Bazley's bounds for two particles on a 3-sphere, with Lorentzian repulsion

Two spin-½ fermions on the surface of a 3-sphere in ℝ⁴ have H = −½(∇₁² + ∇₂²) + V, with V = 2/(1 + r²) along the chord r, for unit radius. E is the lowest level of symmetry ¹S, whose states are functions of r alone.

Bounds are rounded outwards (lower ones down, upper ones up). Gaps come from the printed numbers.

Write the state as f(r) times the free state with orbital momenta 0 and 0. On f, H = K + V, and means ⟨…⟩ have the weight r²(4 − r²)^(1/2) on [0, 2]. Here Krᵏ = ¼k(k + 4) rᵏ − k(k + 1) rᵏ⁻², so Kr² = −6 + 3r² and Kr⁴ = −20r² + 8r⁴. ⟨Krᵏ⟩ = 0 gives ⟨r²⟩ = 2, ⟨r⁴⟩ = 5, ⟨r⁶⟩ = 14, ⟨r⁸⟩ = 42 and ⟨r¹⁰⟩ = 132.

K has eigenfunctions f₀ = 1, f₁ = 1 − (1/2)r² and f₂ = 1 − (4/3)r² + (1/3)r⁴, at 0, 3 and 8, and ⟨f₁²⟩ = ⟨1 − r² + (1/4)r⁴⟩ = 1 − 2 + 5/4 = 1/4 and ⟨f₂²⟩ = ⟨1 − (8/3)r² + (22/9)r⁴ − (8/9)r⁶ + (1/9)r⁸⟩ = 1 − 16/3 + 110/9 − 112/9 + 14/3 = 1/9. If P projects on the first n, Schwarz's inequality gives Bazley's V ≥ P(PV⁻¹P)⁻¹P. K plus this smaller operator is an n × n matrix with all other levels untouched, so its levels are lower bounds. V⁻¹ = (1 + r²)/2 needs
⟨f₀|1 + r²|f₀⟩ = ⟨1 + r²⟩ = 1 + 2 = 3
⟨f₀|1 + r²|f₁⟩ = ⟨1 + (1/2)r² − (1/2)r⁴⟩ = 1 + 1 − 5/2 = −1/2
⟨f₁|1 + r²|f₁⟩ = ⟨1 − (3/4)r⁴ + (1/4)r⁶⟩ = 1 − 15/4 + 7/2 = 3/4
⟨f₀|1 + r²|f₂⟩ = ⟨1 − (1/3)r² − r⁴ + (1/3)r⁶⟩ = 1 − 2/3 − 5 + 14/3 = 0
⟨f₁|1 + r²|f₂⟩ = ⟨1 − (5/6)r² − (5/6)r⁴ + (5/6)r⁶ − (1/6)r⁸⟩ = 1 − 5/3 − 25/6 + 35/3 − 7 = −1/6
⟨f₂|1 + r²|f₂⟩ = ⟨1 − (5/3)r² − (2/9)r⁴ + (14/9)r⁶ − (7/9)r⁸ + (1/9)r¹⁰⟩ = 1/3.
Normalized, V⁻¹ ≈ [[1.500, −0.5000, 0], [−0.5000, 1.500, −0.5000], [0, −0.5000, 1.500]], which is inverted before rounding.
n = 1 gives the level 2/3 ≈ 0.667 < 3, so E ≥ 0.666.
For n = 2, inverting and adding K gives [[0.750, 0.250], [0.250, 3.750]], with lowest eigenvalue 2.25 − √(1.5² + 0.250²) ≈ 0.729 < 8, so E ≥ 0.729.
For n = 3, inverting and adding K gives [[0.762, 0.286, 0.095], [0.286, 3.857, 0.286], [0.095, 0.286, 8.762]], with lowest eigenvalue 0.735 < 15, so E ≥ 0.735.

Rayleigh–Ritz in the same functions gives upper bounds. Here are the bounds on E, with gaps relative to V's shift of this level, about 0.736.
n | lower | upper | gap
1 | 0.666 | 0.764 | 13%
2 | 0.7293 | 0.7369 | 1.0%
4 | 0.73585 | 0.73597 | 0.016%
8 | 0.735960884 | 0.735960926 | 5.7×10⁻⁶%
16 | 0.73596092471 | 0.73596092472 | 1.4×10⁻⁹%
Altogether 0.73596092471 ≤ E ≤ 0.73596092472.